Three Coulomb attractions of strengths 4, 1 and 2 between masses 1, 3 and 12

In the 3D continuum (ħ = 1), three particles with masses 1, 3 and 12 have
H = p₁²/2 + p₂²/6 + p₃²/24 − 4/r₁₂ − 1/r₁₃ − 2/r₂₃.
E is the bottom of the spectrum at zero total momentum.

Final and intermediate bounds are rounded outwards (lower ones down, upper ones up), with their coefficients rounded in the safe direction and the minima after the result to the nearest. Gaps come from the printed bounds.

1. Pairs. If the momentum k is conjugate to a separation r, then ak² − g/r is a hydrogen atom, so at least −g²/(4a). A sum of such terms is at least the sum of their minima. If each particle splits its kinetic energy equally among its pairs, they get a = 1/3, 13/48, 5/48, and E ≥ −(16/(1/3) + 1/(13/48) + 4/(5/48))/4 = −1464/65 ≥ −22.53.

2. Pairs at zero total momentum. Each of these momenta is conjugate to its pair's separation, and is squared using p₁ + p₂ + p₃ = 0:
k₁₂ = 0.8p₁ − p₂/5, k₁₂² = 0.8p₁² + p₂²/5 − 0.16p₃²
k₁₃ = 0.8p₁ − p₃/5, k₁₃² = 0.8p₁² − 0.16p₂² + p₃²/5
k₂₃ = 0.44p₂ − 0.56p₃, k₂₃² = −0.2464p₁² + 0.44p₂² + 0.56p₃²
The kinetic energy is at least 0.543k₁₂² + 0.135k₁₃² + 0.181k₂₃², term by term:
p₁²: 0.8·0.543 + 0.8·0.135 − 0.2464·0.181 ≤ 1/2
p₂²: 0.2·0.543 − 0.16·0.135 + 0.44·0.181 ≤ 1/6
p₃²: −0.16·0.543 + 0.2·0.135 + 0.56·0.181 ≤ 1/24
So E ≥ −(16/0.543 + 1/0.135 + 4/0.181)/4 ≥ −14.75.

3. Local energy. The positive ψ = exp(−3r₁₂ − 12r₁₃/13 − 4.8r₂₃) cancels every 1/r, and by Barta's inequality E is at least the least value of
Hψ/ψ = −6 − 6/13 − 4.8 − (36/13)·cos θ₁ − 4.8·cos θ₂ − (24/65)·cos θ₃,
where θᵢ is the triangle's angle at i. With unit vectors eᵢ along the opposite sides, taken round the triangle, Σ wᵢ cos θᵢ = w₁w₂w₃(Σ 1/wᵢ² − |Σ eᵢ/wᵢ|²)/2. Here that vector's length is at least 65/24 − 5/24 − 13/36 ≥ 0, so the cosine terms are largest on a line with particle 3 in the middle, where they give 4.8 + 36/13 − 24/65 = 7.2. So E ≥ −18.47.

4. A trial state. Any state's mean energy bounds E from above. Put r₁₂ = x + y, r₁₃ = x + z, r₂₃ = y + z, with volume r₁₂r₁₃r₂₃ dx dy dz. For the weight exp(−αx − βy − γz), let Π = αβγ. In units of 1/Π³, the overlap (the integral of 1) is 2(α + β + γ)(αβ + αγ + βγ) − 4Π, and the integral of 1/r₁₂ is 2α²β² + (α + β + γ)Π. By parts, ψ = e^(−F) has ⟨p²⟩ = ⟨∇²F⟩/2. Take ψ = exp(−3r₁₂/2 − r₁₃ − 3r₂₃).
ψ² has (α, β, γ) = (5, 9, 8), Π = 360 and overlap 2·22·157 − 4·360 = 5468. 1/r₁₂ gives 2·45² + 7920 = 11970, 1/r₁₃ gives 2·40² + 7920 = 11120 and 1/r₂₃ gives 2·72² + 7920 = 18288.
Then p₁² gives (3/2)·11970 + 11120 = 29075, p₂² gives (3/2)·11970 + 3·18288 = 72819 and p₃² gives 11120 + 3·18288 = 65984. The kinetic energy is (1/2)·29075 + (1/6)·72819 + (1/24)·65984 = 88270/3 and the net attraction is 4·11970 + 11120 + 2·18288 = 95576.
Multiplying the exponents by λ gives ⟨H⟩ ≤ 5.3811λ² − 17.479λ. At λ ≈ 1.624, E ≤ −17.479²/(4·5.3811) ≤ −14.19.

Result: −14.75 ≤ E ≤ −14.19. Relative to the trial state's total binding, 14.19, the gaps are 58.8% (equal shares), 3.9% (tuned shares) and 30.2% (local energy). A large basis gives −14.27 (uncertified), 0.48 above the lower bound and 0.08 below the upper.

In the trial state at λ = 1.624, ⟨p₁²⟩ ≈ 14.024, ⟨p₂²⟩ ≈ 35.123 and ⟨p₃²⟩ ≈ 31.826. The pair terms of step 2 then average:
12: 0.543·13.152 − 4·3.5551 ≈ −7.08, against the minimum −7.37
13: 0.135·11.965 − 3.3026 ≈ −1.69, against the minimum −1.85
23: 0.181·29.821 − 2·5.4315 ≈ −5.47, against the minimum −5.52

Second case. Three particles with masses 1, 3 and 12 have
H = p₁²/2 + p₂²/6 + p₃²/24 − 4/r₁₂ − 1/r₁₃ − 3/r₂₃.

1. Pairs. If each particle splits its kinetic energy equally among its pairs, they get a = 1/3, 13/48, 5/48, and E ≥ −(16/(1/3) + 1/(13/48) + 9/(5/48))/4 = −2244/65 ≥ −34.53.

2. Pairs at zero total momentum.
k₁₂ = 0.86p₁ − 0.14p₂, k₁₂² = 0.86p₁² + 0.14p₂² − 0.1204p₃²
k₁₃ = 0.9p₁ − p₃/10, k₁₃² = 0.9p₁² − 0.09p₂² + p₃²/10
k₂₃ = 0.54p₂ − 0.46p₃, k₂₃² = −0.2484p₁² + 0.54p₂² + 0.46p₃²
The kinetic energy is at least 0.509k₁₂² + 0.123k₁₃² + 0.197k₂₃², term by term:
p₁²: 0.86·0.509 + 0.9·0.123 − 0.2484·0.197 ≤ 1/2
p₂²: 0.14·0.509 − 0.09·0.123 + 0.54·0.197 ≤ 1/6
p₃²: −0.1204·0.509 + 0.1·0.123 + 0.46·0.197 ≤ 1/24
So E ≥ −(16/0.509 + 1/0.123 + 9/0.197)/4 ≥ −21.32.

3. Local energy. The positive ψ = exp(−3r₁₂ − 12r₁₃/13 − 7.2r₂₃) cancels every 1/r, and by Barta's inequality E is at least the least value of
Hψ/ψ = −6 − 6/13 − 10.8 − (36/13)·cos θ₁ − 7.2·cos θ₂ − (36/65)·cos θ₃,
where θᵢ is the triangle's angle at i. With unit vectors eᵢ along the opposite sides, taken round the triangle, Σ wᵢ cos θᵢ = w₁w₂w₃(Σ 1/wᵢ² − |Σ eᵢ/wᵢ|²)/2. Here that vector's length is at least 65/36 − 5/36 − 13/36 ≥ 0, so the cosine terms are largest on a line with particle 3 in the middle, where they give 7.2 + 36/13 − 36/65 = 612/65. So E ≥ −26.68.

4. A trial state. Take ψ = exp(−r₁₂ − r₁₃ − 7r₂₃/2).
ψ² has (α, β, γ) = (4, 9, 9), Π = 324 and overlap 2·22·153 − 4·324 = 5436. 1/r₁₂ gives 2·36² + 7128 = 9720, 1/r₁₃ gives 2·36² + 7128 = 9720 and 1/r₂₃ gives 2·81² + 7128 = 20250.
Then p₁² gives 9720 + 9720 = 19440, p₂² gives 9720 + (7/2)·20250 = 80595 and p₃² gives 9720 + (7/2)·20250 = 80595. The kinetic energy is (1/2)·19440 + (1/6)·80595 + (1/24)·80595 = 212085/8 and the net attraction is 4·9720 + 9720 + 3·20250 = 109350.
Multiplying the exponents by λ gives ⟨H⟩ ≤ 4.8769λ² − 20.115λ. At λ ≈ 2.062, E ≤ −20.115²/(4·4.8769) ≤ −20.74.

Result: −21.32 ≤ E ≤ −20.74. Relative to the trial state's total binding, 20.74, the gaps are 66.5% (equal shares), 2.8% (tuned shares) and 28.6% (local energy). A large basis gives −20.84 (uncertified).

Since ⟨k²⟩ ≥ ⟨1/r⟩², step 2 also shows that the true ground state has Σ a(⟨1/r⟩ − g/(2a))² ≤ 21.32 − 20.74 = 0.58. Hence
⟨1/r₁₂⟩ lies within √(0.58/0.509) of 4/(2·0.509), so between 2.86 and 5.00; the trial state has 3.69.
⟨1/r₁₃⟩ lies within √(0.58/0.123) of 1/(2·0.123), so between 1.89 and 6.24; the trial state has 3.69.
⟨1/r₂₃⟩ lies within √(0.58/0.197) of 3/(2·0.197), so between 5.89 and 9.34; the trial state has 7.68.

Third case. Three particles with masses 1, 3 and 12 have
H = p₁²/2 + p₂²/6 + p₃²/24 − 4/r₁₂ − 1/r₁₃ − 6/r₂₃.

1. Pairs. If each particle splits its kinetic energy equally among its pairs, they get a = 1/3, 13/48, 5/48, and E ≥ −(16/(1/3) + 1/(13/48) + 36/(5/48))/4 = −6456/65 ≥ −99.33.

2. Pairs at zero total momentum.
k₁₂ = 0.94p₁ − 0.06p₂, k₁₂² = 0.94p₁² + 0.06p₂² − 0.0564p₃²
k₁₃ = p₁, k₁₃² = p₁²
k₂₃ = 0.67p₂ − 0.33p₃, k₂₃² = −0.2211p₁² + 0.67p₂² + 0.33p₃²
The kinetic energy is at least 0.468k₁₂² + 0.105k₁₃² + 0.206k₂₃², term by term:
p₁²: 0.94·0.468 + 0.105 − 0.2211·0.206 ≤ 1/2
p₂²: 0.06·0.468 + 0.67·0.206 ≤ 1/6
p₃²: −0.0564·0.468 + 0.33·0.206 ≤ 1/24
So E ≥ −(16/0.468 + 1/0.105 + 36/0.206)/4 ≥ −54.62.

3. Local energy. The positive ψ = exp(−3r₁₂ − 12r₁₃/13 − 14.4r₂₃) cancels every 1/r, and by Barta's inequality E is at least the least value of
Hψ/ψ = −6 − 6/13 − 43.2 − (36/13)·cos θ₁ − 14.4·cos θ₂ − (72/65)·cos θ₃,
where θᵢ is the triangle's angle at i. With unit vectors eᵢ along the opposite sides, taken round the triangle, Σ wᵢ cos θᵢ = w₁w₂w₃(Σ 1/wᵢ² − |Σ eᵢ/wᵢ|²)/2. Here that vector's length is at least 65/72 − 5/72 − 13/36 ≥ 0, so the cosine terms are largest on a line with particle 3 in the middle, where they give 14.4 + 36/13 − 72/65 = 1044/65. So E ≥ −65.73.

4. A trial state. Take ψ = exp(−r₁₂/2 − r₁₃ − 5r₂₃).
ψ² has (α, β, γ) = (3, 11, 12), Π = 396 and overlap 2·26·201 − 4·396 = 8868. 1/r₁₂ gives 2·33² + 10296 = 12474, 1/r₁₃ gives 2·36² + 10296 = 12888 and 1/r₂₃ gives 2·132² + 10296 = 45144.
Then p₁² gives (1/2)·12474 + 12888 = 19125, p₂² gives (1/2)·12474 + 5·45144 = 231957 and p₃² gives 12888 + 5·45144 = 238608. The kinetic energy is (1/2)·19125 + (1/6)·231957 + (1/24)·238608 = 58164 and the net attraction is 4·12474 + 12888 + 6·45144 = 333648.
Multiplying the exponents by λ gives ⟨H⟩ ≤ 6.5589λ² − 37.623λ. At λ ≈ 2.868, E ≤ −37.623²/(4·6.5589) ≤ −53.95.

Result: −54.62 ≤ E ≤ −53.95. Relative to the trial state's total binding, 53.95, the gaps are 84.1% (equal shares), 1.2% (tuned shares) and 21.8% (local energy). A large basis gives −54.08 (uncertified).

In the trial state at λ = 2.868, ⟨p₁²⟩ ≈ 17.739, ⟨p₂²⟩ ≈ 215.15 and ⟨p₃²⟩ ≈ 221.32. The pair terms of step 2 then average:
12: 0.468·17.101 − 4·4.0342 ≈ −8.13, against the minimum −8.55
13: 0.105·17.739 − 4.1681 ≈ −2.31, against the minimum −2.38
23: 0.206·213.26 − 6·14.600 ≈ −43.67, against the minimum −43.69